A ground-state bootstrap for a spin-½ chain with YXY, XZ and ZX terms

Each site n ∈ ℤ has a spin ½, with Pauli matrices Xₙ, Yₙ, Zₙ, and

H = Σₙ [−YₙXₙ₊₁Yₙ₊₂ − 0.75 (XₙZₙ₊₁ + ZₙXₙ₊₁)].

Without a trial state, bound ⟨Xₙ⟩ and the energy per site, e, in every translation-invariant ground state.

Bounds are rounded outwards (lower ones down, upper ones up). Widths and percentages come from the printed bounds.

A ground state is stationary and no local operator A can lower its energy, so ⟨[H, A]⟩ = 0 and ⟨A†[H, A]⟩ ≥ 0. Here

[H, Xₙ] = 2i(−0.75Xₙ₋₁Yₙ − 0.75YₙXₙ₊₁ + Yₙ₋₂Xₙ₋₁Zₙ + ZₙXₙ₊₁Yₙ₊₂),
[H, Yₙ] = 2i(0.75Xₙ₋₁Xₙ − 0.75Zₙ₋₁Zₙ + 0.75XₙXₙ₊₁ − 0.75ZₙZₙ₊₁ − Yₙ₋₁ZₙYₙ₊₁),
[H, Zₙ] = 2i(0.75Zₙ₋₁Yₙ + 0.75YₙZₙ₊₁ − Yₙ₋₂Xₙ₋₁Xₙ + Yₙ₋₁YₙYₙ₊₁ − XₙXₙ₊₁Yₙ₊₂).

A semidefinite program over locally translation-invariant density matrices on four spins gives only ⟨Xₙ⟩ ≥ −1. Each line adds one equation, or the real part of one inequality, rescaled and with its strings translated to the origin. It was picked for its gain and brevity, from up to 12 violated ones tried at that step. Its value at the previous optimum and the program's new bound follow. Any last steps that gained almost nothing are left out.
- A = X₁Y₂: ⟨3X₁ + 3X₁X₂X₃ − 3X₁Y₂Y₃ − 3X₁Z₂Z₃ + 4Y₁X₂Z₃Y₄⟩ = 0 (was −6.00), and now ⟨Xₙ⟩ ≥ −0.699.
- A = 2Y₁ − iX₁X₂ + iZ₁Z₂: ⟨21X₁Z₂ − 12Y₁Y₂ + 21Z₁X₂ − 6X₁X₃ − 6Z₁Z₃ + 20Y₁X₂Y₃ + 8Y₁Y₂Z₃ + 4Y₁X₂Y₄ + 4Y₁X₃Y₄⟩ ≥ 12 (was −22.67), and now ⟨Xₙ⟩ ≥ −0.672.
- A = Y₁Y₂Y₃: ⟨4Z₁ + 4Y₁Z₂Y₄ + 4Y₁Z₃Y₄ − 3X₁X₂Y₃Y₄ − 3Y₁Y₂X₃X₄ + 3Y₁Y₂Z₃Z₄ + 3Z₁Z₂Y₃Y₄⟩ = 0 (was −3.75), and now ⟨Xₙ⟩ ≥ −0.618.
- A = Y₁X₂: ⟨3X₁ + 3X₁X₂X₃ − 3Y₁Y₂X₃ − 3Z₁Z₂X₃ + 4Y₁Z₂X₃Y₄⟩ = 0 (was −1.32), and now ⟨Xₙ⟩ ≥ −0.605.

Starting afresh from ⟨Xₙ⟩ ≤ 1:
- A = X₁Y₂: ⟨3X₁ + 3X₁X₂X₃ − 3X₁Y₂Y₃ − 3X₁Z₂Z₃ + 4Y₁X₂Z₃Y₄⟩ = 0 (was 6.00), and now ⟨Xₙ⟩ ≤ 0.699.
- A = Y₁: ⟨3X₁X₂ − 3Z₁Z₂ − 2Y₁Z₂Y₃⟩ = 0 (was 0.58), and now ⟨Xₙ⟩ ≤ 0.688.
- A = Y₁X₂: ⟨3X₁ + 3X₁X₂X₃ − 3Y₁Y₂X₃ − 3Z₁Z₂X₃ + 4Y₁Z₂X₃Y₄⟩ = 0 (was 0.39), and now ⟨Xₙ⟩ ≤ 0.686.

Starting afresh from e ≤ 1.394:
- A = Y₂ − iX₁X₂: ⟨6X₁Z₂ − 3Y₁Y₂ + 6Z₁X₂ − 3X₁X₃ + 10Y₁X₂Y₃ + 4Z₁Y₂Y₃⟩ ≥ 3 (was −16.02), and now e ≤ 0.190.
- A = X₁ + 2Z₂ − iZ₁Y₂: ⟨3X₁Z₂ + 3Y₁Y₂ + 6Z₁X₂ − 3Z₁Z₃ + 16Y₁X₂Y₃ + 4Y₁Y₂Z₃ − 4Z₁Y₂Y₃ − 2Y₁X₂Y₄⟩ ≥ 3 (was −7.35), and now e ≤ 0.065.
- A = X₂ + 2iX₁Y₂ − iY₁Z₂: ⟨12X₁Z₂ + 3Y₁Y₂ + 3Z₁X₂ + 3Z₁Z₃ + 8Y₁X₂Y₃ − 2Y₁X₃Y₄⟩ ≥ 3 (was −4.85), and now e ≤ −0.039.

The state may be averaged over complex conjugation and over the Pauli strings that commute with H, which settles many equations. With the remaining ones that fit the window (for single strings A within it), and the inequalities of all A on k adjacent spins, the bounds are as follows. Widths are those of e, relative to the estimate |e| ≈ 1.24976 from the trial state below.

spins | k | equations | ⟨Xₙ⟩ | e | width / |e| | time
3 | 1 | 1 | −0.734 to 0.733 | −1.625 to 0.001 | 130% | 0.09 s
4 | 2 | 6 | −0.530 to 0.682 | −1.393 to −0.455 | 75% | 0.1 s
5 | 3 | 28 | −0.404 to 0.584 | −1.368 to −0.779 | 47% | 2 s
6 | 3 | 120 | −0.371 to 0.519 | −1.283 to −0.810 | 38% | 30 s

A matrix-product state of bond dimension 32 has ⟨Xₙ⟩ = −0.2448 and proves e ≤ −1.24976. On five spins:

conditions | ⟨Xₙ⟩
equations only | −0.634 to 0.634
equations, k = 1 | −0.516 to 0.634
equations, k = 2 | −0.454 to 0.632
equations, k = 3 | −0.404 to 0.584
e ≤ −1.24976 only | −0.522 to 0.455
equations, k = 3, e ≤ −1.24976 | −0.341 to 0.240

On five spins positivity alone gives e ≥ −1.368, and commutators add nothing to these digits. Without a trial state, the best bounds are −0.371 ≤ ⟨Xₙ⟩ ≤ 0.519 and −1.283 ≤ e ≤ −0.810. They come from the first table's row for six spins. The programs' certificates are not printed.